A lower bound from overlapping impurity models for a C₁₄H₁₄ dication with one hexagon in the Hubbard model

The neutral parent is C₁₄H₁₄, with the SMILES [CH2]C(=C)C(=C)C=Cc1ccc([CH2])cc1. Its 14 carbons, numbered in that order, have one π orbital each, and the 14 bonds are 1–2–3, 4–5, 6–7–…–12, 13–14, 2–4, 4–6, 8–14 and 11–13. The Hamiltonian is H = −t Σ hᵢⱼ + U Σ nᵢ↑nᵢ↓, where hᵢⱼ = Σσ (c†ᵢσ cⱼσ + h.c.) hops along a bond. Here t = 1 and U = 2, so energies are in units of t.

We bound E₀, the lowest energy of this finite lattice model with 12 π electrons, by writing H as small impurity models plus free electrons.

Bounds are rounded outwards (lower ones down, upper ones up). Gaps and their percentages come from the printed numbers.

The Hückel levels are ±2.225, ±2.032, ±1.565, ±1.078, ±1, ±0.556 and 0 (twice), so 12 free electrons close a shell below a gap of 0.556. The best determinant found, which breaks spin symmetry with |n↑ − n↓| up to 0.44, gives −11.639 and a matrix-product state of bond dimension 320 gives E₀ ≤ −12.557. The difference, 0.918, serves as the correlation energy.

Let P be the spin-summed density matrix of free electrons at a temperature τ. For τ = 0.3, the best of seven tried for single atoms, the chemical potential is −0.35 and the occupations, each rounded from its full value, are over 1.99, 1.99, 1.97, 1.84, 1.79, 1.33, 0.47 (×2), 0.09, 0.02 (×2) and under 0.01 (×3). In P, atom i is tied to just one other orbital, its bath fᵢ ∝ Σ Pᵢⱼcⱼ over j ≠ i. Since 2n↑n↓ = (n − 1)² + (n − 1), we take from H, for each atom, the two-orbital piece (nᵢ − 1)² − vΣσ(c†ᵢσfᵢσ + h.c.) + a(nᵢ − 1) + b(Σσ f†ᵢσfᵢσ − 1), with fᵢ normalized. What remains has no interaction, and the lowest energies of all the parts add up to a lower bound, although the fᵢ overlap. A piece's lowest energy is taken over all electron numbers. Below, fᵢ is row i of 100P, rounded and without its smallest entries, for the first of the equivalent atoms; v, a and b are tuned; and the slack is the piece's mean in the symmetry-averaged trial state less its bound.

atoms | fᵢ ∝ | v | a | b | energy ≥ | slack
1, 3 | 62c₂ + 23c₃ − 14c₅ − 10c₆ + 4c₄ − 4c₇ | 0.19 | 0.81 | 0.04 | −0.2033 | 0.050
2 | 62c₁ + 62c₃ + 39c₄ − 7c₇ + 4c₅ | 0.94 | 0.92 | 0.47 | −1.4762 | 0.036
4 | 66c₅ + 51c₆ + 39c₂ − 8c₈ + 7c₇ + 4c₁ + 4c₃ − 3c₉ − 3c₁₄ | 0.6 | 0.67 | 0.33 | −0.8199 | 0.086
5 | 66c₄ − 15c₇ − 14c₁ − 14c₃ + 13c₆ − 5c₈ + 4c₂ + 3c₉ − 3c₁₂ + 3c₁₄ | 0.18 | 0.77 | 0.09 | −0.1709 | 0.100
6 | 65c₇ + 51c₄ + 13c₅ − 12c₉ − 12c₁₄ − 10c₁ − 10c₃ + 7c₈ + 6c₁₂ + 5c₁₁ − 4c₁₀ − 4c₁₃ | 0.33 | 0.65 | 0.2 | −0.3598 | 0.082
7 | 65c₆ + 50c₈ − 15c₅ − 9c₁₀ − 9c₁₃ − 7c₂ + 7c₄ + 6c₉ + 6c₁₂ + 6c₁₄ − 5c₁₁ − 4c₁ − 4c₃ | 0.38 | 0.65 | 0.25 | −0.4361 | 0.089
8 | 53c₉ + 53c₁₄ + 50c₇ − 16c₁₁ − 10c₁₂ − 8c₄ + 7c₆ + 6c₁₀ + 6c₁₃ − 5c₅ | 0.46 | 0.45 | 0.18 | −0.5596 | 0.070
9, 14 | 67c₁₀ + 53c₈ − 21c₁₃ − 12c₆ − 11c₁₂ + 6c₇ − 3c₄ + 3c₅ + 3c₁₁ | 0.53 | 0.66 | 0.41 | −0.6843 | 0.047
10, 13 | 67c₉ + 51c₁₁ − 21c₁₄ + 13c₁₂ − 9c₇ + 6c₈ − 4c₆ | 0.48 | 0.55 | 0.29 | −0.5940 | 0.058
11 | 62c₁₂ + 51c₁₀ + 51c₁₃ − 16c₈ + 5c₆ − 5c₇ + 3c₉ + 3c₁₄ | 0.62 | 0.69 | 0.51 | −0.8434 | 0.048
12 | 62c₁₁ + 13c₁₀ + 13c₁₃ − 11c₉ − 11c₁₄ − 10c₈ + 6c₆ + 6c₇ − 3c₅ | 0.23 | 0.79 | 0.12 | −0.2408 | 0.066

The 14 pieces add up to at least −7.8699. H's one-body matrix less theirs has eigenvalues e = −2.1213, −1.9035, −1.4950, −1.1562, −0.9489, −0.9452, −0.9439, −0.9420, −0.9414, −0.9390, −0.7858, −0.4510, −0.0474 and 0.3605, and the remainder is Σ e(n − 1) over those orbitals, plus (U/2)(12 − 14) = −2. With 12 electrons Σ e(n − 1) is at least −3.881, so E₀ ≥ −2 − 3.881 − 7.8699 = −13.7509. The 14 pieces' slacks add up to 0.887, which is 74% of the 1.1939 between this and the upper bound. The pieces take so much hopping that the gap at the Fermi level shrinks from 0.556 to almost nothing in the remainder.

With P unrounded, τ sets how far the baths reach. A piece can also be a bond with its baths (orthogonalized to it and each other), any one-body terms and tuned shares of U. Each bound is found and verified in about 0.7 s for atoms and 1.9 s for bonds, and gaps are shares of the correlation energy.

τ | neighbours' share of Σ Pᵢⱼ², i ≠ j | E₀ ≥ from 14 atoms | gap | E₀ ≥ from 14 bonds | gap
0.1 | 83% | −13.819 | 137% | −13.010 | 49%
0.2 | 88% | −13.783 | 134% | −13.031 | 52%
0.3 | 91% | −13.755 | 131% | −13.023 | 51%
0.5 | 95% | −13.768 | 132% | −13.005 | 49%
0.7 | 97% | −13.856 | 142% | −13.019 | 50%
1 | 99% | −13.976 | 155% | −13.055 | 54%
2 | 99.8% | −14.120 | 170% | −13.139 | 63%

At τ = 0.5, the 18 connected triples with their baths (up to six orbitals, 55 s) give E₀ ≥ −12.725, a gap of 18%. Without baths, the bounds and gaps are −16.913 (475%) for atoms, −15.251 (293%) for bonds, −14.142 (173%) for triples and −13.176 (67%) for connected sets of four. At best, −12.725 ≤ E₀ ≤ −12.557. At other U, the best of those temperatures give:

U | best determinant | E₀ ≤ | τ | E₀ ≥ from atoms | gap | τ | E₀ ≥ from bonds | gap
0.5 | −15.573 | −15.633 | 0.1 | −15.749 | 193% | 0.1 | −15.672 | 65%
1 | −14.242 | −14.485 | 0.1 | −14.872 | 159% | 0.1 | −14.612 | 52%
4 | −8.079 | −9.927 | 0.7 | −12.249 | 126% | 1 | −10.917 | 54%
8 | −5.506 | −7.520 | 2 | −10.958 | 171% | 1 | −9.012 | 74%